A correlation in the Ising antiferromagnet on the Shastry–Sutherland lattice

The infinite Shastry–Sutherland lattice has sites A, B, C and D in each cell (x,y). The bonds are A–B, A–B(−1,0), A–C, A–C(0,−1), A–D(−1,−1), B–C, B–D, B–D(0,−1), C–D, C–D(−1,0) and their translates, where a bare letter means cell 0. Each site has a spin + or −, and δᵢⱼ is 1 for equal spins and 0 otherwise. The Boltzmann weight has a factor (3/5)^δᵢⱼ for each bond. Up to a shift of the energy's zero, that is H = −ΣJσᵢσⱼ with βJ = −0.255. Bound ⟨δᵢⱼ⟩ on sites B and C, averaged over the lattice's symmetries, in any periodic Gibbs state.

Bounds are rounded outwards (lower ones down, upper ones up), and the gaps between them come from the printed numbers.

Averaging over lattice symmetries and reversing all spins keeps a state Gibbs. In a Gibbs state any finite set of free sites has Boltzmann probabilities given its boundary (the Dobrushin–Lanford–Ruelle equations), but the boundary's distribution is unknown. So any quantity's average lies between its least and greatest conditional mean, and terms that average to zero by symmetry may be added to it first. The tables give these conditional means, with one boundary state for each distinct row of means, and in each ⟨X⟩ is the wanted average.

Let site 0 = A be free, with the boundary 1 = B, 2 = B(−1,0), 3 = C, 4 = C(0,−1), 5 = D(−1,−1). Take X = δ₀₅, Y = (δ₀₁ + δ₀₃)/2, V = (δ₂₅ + δ₄₅)/2 and W = δ₁₃. By symmetry ⟨Y⟩ = ⟨V⟩ and ⟨X⟩ = ⟨W⟩.
boundary | odds +:− | X | Y | V | W | X − (9/26)(Y − V) − (3/23)(X − W) | X − (17/25)(Y − V) + (13/25)(X − W)
+++++ | 243:3125 | 0.0721 | 0.0721 | 1 | 1 | 0.514 | 0.221
++++− | 27:125 | 125/152 | 27/152 | 0 | 1 | 0.784 | 0.609
+++−+ | 27:125 | 27/152 | 27/152 | 1/2 | 1 | 0.396 | −0.031
+++−− | 3:5 | 5/8 | 3/8 | 1/2 | 1 | 0.717 | 0.515
++−++ | 27:125 | 27/152 | 1/2 | 1 | 0 | 0.328 | 61/100
++−+− | 3:5 | 5/8 | 1/2 | 0 | 0 | 0.370 | 61/100
++−−+ | 3:5 | 3/8 | 1/2 | 1/2 | 0 | 15/46 | 0.570
+−+−+ | 3:5 | 3/8 | 3/8 | 0 | 1 | 0.327 | −0.205
+−+−− | 5:3 | 3/8 | 5/8 | 1 | 1 | 0.586 | 0.305
X − (9/26)(Y − V) − (3/23)(X − W) is least at ++−−+, so ⟨X⟩ ≥ 15/46. X − (17/25)(Y − V) + (13/25)(X − W) is greatest at ++−++ and ++−+−, so ⟨X⟩ ≤ 61/100.

Let sites 0 = D(−1,−1) and 1 = A be free, with the boundary 2 = B(−1,−1), 3 = B(−1,0), 4 = C(−1,−1), 5 = C(0,−1), 6 = B, 7 = C. Take X = δ₀₁, Y = (δ₂₄ + δ₆₇)/2, V = (δ₀₂ + δ₀₄ + δ₁₆ + δ₁₇)/4 and W = (δ₀₃ + δ₀₅ + δ₁₃ + δ₁₅)/4. By symmetry ⟨X⟩ = ⟨Y⟩ and ⟨V⟩ = ⟨W⟩.
boundary | odds ++:+−:−+:−− | X | Y | V | W | X − (1/31)(X − Y) − (5/21)(V − W) | X + (13/27)(X − Y) − (12/7)(V − W)
++++++ | 6561:84375:84375:390625 | 0.70182 | 1 | 0.16068 | 0.16068 | 0.711 | 0.5583
+++++− | 729:3375:9375:15625 | 481/856 | 1/2 | 0.3205 | 0.2441 | 0.542 | 0.461
++++−− | 243:405:3125:1875 | 3/8 | 1 | 183/706 | 251/706 | 0.418 | 0.239
+++−++ | 81:375:375:625 | 353/728 | 1 | 57/182 | 1/2 | 0.546 | 0.557
+++−+− | 27:45:125:75 | 3/8 | 1/2 | 13/34 | 1/2 | 0.407 | 0.516
+++−−− | 135:81:625:135 | 135/488 | 1 | 27/122 | 1/2 | 0.366 | 0.406
++−++− | 81:375:375:625 | 353/728 | 0 | 1/2 | 57/182 | 0.425 | 0.398
++−+−− | 27:45:125:75 | 3/8 | 1/2 | 8/17 | 7/17 | 0.365 | 0.214
++−−+− | 3:5:5:3 | 3/8 | 0 | 1/2 | 1/2 | 45/124 | 0.556
+−+−++ | 3:5:5:3 | 3/8 | 1 | 1/2 | 1/2 | 0.395 | 0.074
X − (1/31)(X − Y) − (5/21)(V − W) is least at ++−−+−, so ⟨X⟩ ≥ 45/124. X + (13/27)(X − Y) − (12/7)(V − W) is greatest at ++++++, so ⟨X⟩ ≤ 0.5583.

Using every such identity gives a linear program for the boundary states' probabilities. Each row below adds one set of free sites, which replaces any that it contains. Gaps are relative to |⟨δᵢⱼ⟩ − 1/2|, the distance from random states, which is 0.0610 at the last row's midpoint.
region added | unknowns | ⟨δᵢⱼ⟩ ≥ | ⟨δᵢⱼ⟩ ≤ | gap | time
each single site | 10 | 0.326 | 0.577 | 411% | <0.01 s
D(−1,−1), A | 14 | 0.364 | 0.558 | 318% | <0.01 s
B(−1,0), A | 78 | 0.395 | 0.502 | 175% | 0.03 s
D(−1,−1), B(−1,0), A | 72 | 0.399 | 0.497 | 161% | 0.01 s
B(−1,−1), D(−1,−1), A | 200 | 0.416 | 0.469 | 87% | 0.1 s
B(−1,0), D(−1,0), A, C | 238 | 0.416 | 0.467 | 84% | 0.1 s
B(−1,0), D(−1,0), A, C, A(0,1) | 256 | 0.426 | 0.454 | 46% | 0.2 s
D(−1,−1), B(−1,0), D(−1,0), A, C, A(0,1) | 272 | 0.426 | 0.453 | 44% | 0.5 s
B(−1,0), D(−1,0), A, C, D, A(0,1), B(0,1) | 544 | 0.431 | 0.448 | 28% | 3 s
B(−1,0), D(−1,0), A, B, C, D, A(0,1), B(0,1) | 800 | 0.432 | 0.446 | 23% | 11 s

In row 7, the range is [0.330, 0.615] from one region and its own symmetries alone, the same with identities between single sites and [0.424, 0.456] with those between pairs. With the weight (3/5)^(δᵢⱼ) changed to w^(δᵢⱼ), row 7 gives [0.438, 0.855] at w = 1/4, [0.422, 0.569] at w = 2/5, [0.446, 0.453] at w = 3/4 and [0.462, 0.464] at w = 5/6.